Handy–Bessis bounds for a superconducting island with Josephson energy −6 cos φ − 6 cos 2φ − 25 cos 4φ

A superconducting island has H = 4n² + V in units of its charging energy e²/2C, with V = −6 cos φ − 6 cos 2φ − 25 cos 4φ. The phase φ has period 2π, and n = −i d/dφ counts Cooper pairs, with no cut-off. Bound the lowest level, E₀.

Bounds, including derived ones, are rounded outwards (lower ones down, upper ones up). Widths come from the printed numbers.

The lowest state has no node, so cₜ = ∫ψ cos tφ dφ are the moments of a positive measure. For a test function h, (H − E)h = R with
  R = −4h″ + (−6 cos φ − 6 cos 2φ − 25 cos 4φ − E)h.
At E = E₀, ∫Rψ dφ = 0. Taking h = cos tφ gives
  −12.5cₜ₊₄ − 3cₜ₊₂ − 3cₜ₊₁ + [4t² − E]cₜ − 3cₜ₋₁ − 3cₜ₋₂ − 12.5cₜ₋₄ = 0
With c₀ = 1, in terms of E, c₁, c₂ and c₃,
  c₄ = −0.04E − 0.24c₁ − 0.24c₂
  c₅ = −0.24 + 0.08c₁ − 0.08Ec₁ − 0.24c₂ − 1.24c₃
  c₆ = (−150 + 6E − 114c₁ + 211c₂ − 50Ec₂ − 150c₃)/625
  c₇ = (36 + 6E − 751c₁ + 12Ec₁ − 78c₂ + 1986c₃ − 50Ec₃)/625
  c₈ = (−13825 − 3236E + 50E² − 18816c₁ + 600Ec₁ − 23316c₂ + 600Ec₂ + 1800c₃)/15625

Their Toeplitz matrix must be positive. Where that fails, some h has R > 0, which the integral above forbids at E₀. At E = −13.5,
  h = 43.7 + 33 cos 2φ + 17 cos 4φ + 3 cos 6φ + cos 8φ
  h″ = −132 cos 2φ − 272 cos 4φ − 108 cos 6φ − 64 cos 8φ
  R = 278.45 − 361.2 cos φ + 210.3 cos 2φ − 150 cos 3φ + 104.5 cos 4φ − 60 cos 5φ + 6 cos 6φ − 12 cos 7φ + 48 cos 8φ − 3 cos 9φ − 40.5 cos 10φ − 12.5 cos 12φ
R is positive, with minimum 7.7 at φ ≈ ±1.17. As h > 0 too, the local energy E + R/h exceeds E, and E₀ > −13.5 (Barta).
At E = −11,
  h = −19 − 80 cos φ − 35 cos 2φ − 30 cos 3φ − 10 cos 4φ − 10 cos 5φ − 3 cos 6φ − 2 cos 7φ − cos 8φ
  h″ = 80 cos φ + 140 cos 2φ + 270 cos 3φ + 160 cos 4φ + 250 cos 5φ + 108 cos 6φ + 98 cos 7φ + 64 cos 8φ
  R = 261 − 151 cos φ + 4 cos 2φ + 20 cos 3φ − 28.5 cos 4φ + 25 cos 5φ + 41.5 cos 6φ + 3 cos 7φ − 127 cos 8φ + 134 cos 9φ + 40.5 cos 10φ + 25 cos 11φ + 12.5 cos 12φ
R is positive, with minimum 6.7 at φ ≈ ±1.63. Here h changes sign at φ ≈ ±1.32. Kept only where h < 0, so that hR < 0, the test function is a trial state of energy below E, so E₀ < −11.
The table has the best bounds found as more moments are used, each with an exactly checked h. Diagonalization guides the search for E. The interval's width is relative to the first excitation energy, E₁ − E₀ ≈ 10.9.

moments up to | largest parity block | E₀ | width | seconds
harmonic 4 | 3 | [−37.2, 29.4] | 6.1 | 0.02
harmonic 6 | 4 | [−29.3, 22.7] | 4.8 | 0.02
harmonic 8 | 5 | [−18.8, 2.5] | 2.0 | 0.03
harmonic 10 | 6 | [−15.6, −4.0] | 1.1 | 0.04
harmonic 12 | 7 | [−13.2, −11.2] | 0.18 | 0.04
harmonic 14 | 8 | [−12.57, −12.20] | 0.034 | 0.05
harmonic 16 | 9 | [−12.420, −12.360] | 0.0055 | 0.06
harmonic 20 | 11 | [−12.39091, −12.38991] | 9.2×10⁻⁵ | 0.09
harmonic 24 | 13 | [−12.390413, −12.390402] | 1.0×10⁻⁶ | 0.1
harmonic 28 | 15 | [−12.3904076, −12.3904074] | 1.8×10⁻⁸ | 0.2

E₀ is concave in the coefficient of cos φ in V, with slope ⟨cos φ⟩. The same method gives E₀ ≥ −13.323051 at −7 and E₀ ≥ −11.460207 at −5. The chords to E₀ ≤ −12.3904074 at −6 put ⟨cos φ⟩ in [0.9302, 0.9327], and diagonalization gives 0.9315.

Perturbation theory about the free island multiplies its lowest state by 1 + h₁ + h₂ + …, with
  h₁ = (96 cos φ + 24 cos 2φ + 25 cos 4φ)/64
  h₂ = (138240 cos φ + 63648 cos 2φ + 69760 cos 3φ + 1728 cos 4φ + 19584 cos 5φ + 4000 cos 6φ + 1875 cos 8φ)/98304
Its partial sums, of the terms as rounded, compare with the best bounds on E₀ as follows.

order | energy term | sum | (sum − nearer bound)/(E₁ − E₀)
0 and 1 | 0 | 0 | 1.1
2 | −1345/128 ≈ −10.51 | −10.51 | 0.17
3 | −3267/512 ≈ −6.38 | −16.89 | −0.41
4 | ≈ −5.17 | −22.06 | −0.89
5 | ≈ 3.37 | −18.69 | −0.58
6 | ≈ 20.61 | 1.92 | 1.3

Let E* be the lowest level for V = −6 cos φ − 6 cos 2φ − 12.5 cos 4φ. With test functions h,
  R = −4h″ + (−6 cos φ − 6 cos 2φ − 12.5 cos 4φ − E)h
  −6.25cₜ₊₄ − 3cₜ₊₂ − 3cₜ₊₁ + [4t² − E]cₜ − 3cₜ₋₁ − 3cₜ₋₂ − 6.25cₜ₋₄ = 0
  c₄ = −0.08E − 0.48c₁ − 0.48c₂
  c₅ = −0.48 + 0.16c₁ − 0.16Ec₁ − 0.48c₂ − 1.48c₃
  c₆ = (−300 + 24E − 156c₁ + 1119c₂ − 100Ec₂ − 300c₃)/625
At E = −9.5,
  h = 29 + 15 cos 2φ + 6 cos 4φ + cos 6φ
  h″ = −60 cos 2φ − 96 cos 4φ − 36 cos 6φ
  R = 193 − 219 cos φ + 90.5 cos 2φ − 63 cos 3φ + 30.5 cos 4φ − 21 cos 5φ + 41.75 cos 6φ − 3 cos 7φ − 40.5 cos 8φ − 6.25 cos 10φ
R is positive, with minimum 3.0 at φ = 0. Also h > 0, so E* > −9.5.
At E = −5,
  h = 2 − 80 cos φ − 15 cos 2φ − 20 cos 3φ − 6 cos 5φ − cos 6φ
  h″ = 80 cos φ + 60 cos 2φ + 180 cos 3φ + 150 cos 5φ + 36 cos 6φ
  R = 295 − 224.5 cos φ + 73 cos 2φ − 17 cos 3φ + 101 cos 4φ − 67 cos 5φ − 37.25 cos 6φ + 146 cos 7φ + 3 cos 8φ + 37.5 cos 9φ + 6.25 cos 10φ
R is positive, with minimum 6.8 at φ ≈ ±0.407. Here h changes sign at φ ≈ ±1.27, so E* < −5.
Moments up to harmonic 28 put E* in [−7.6865873, −7.6865872], and E* − E₀ in [4.7038201, 4.7038204].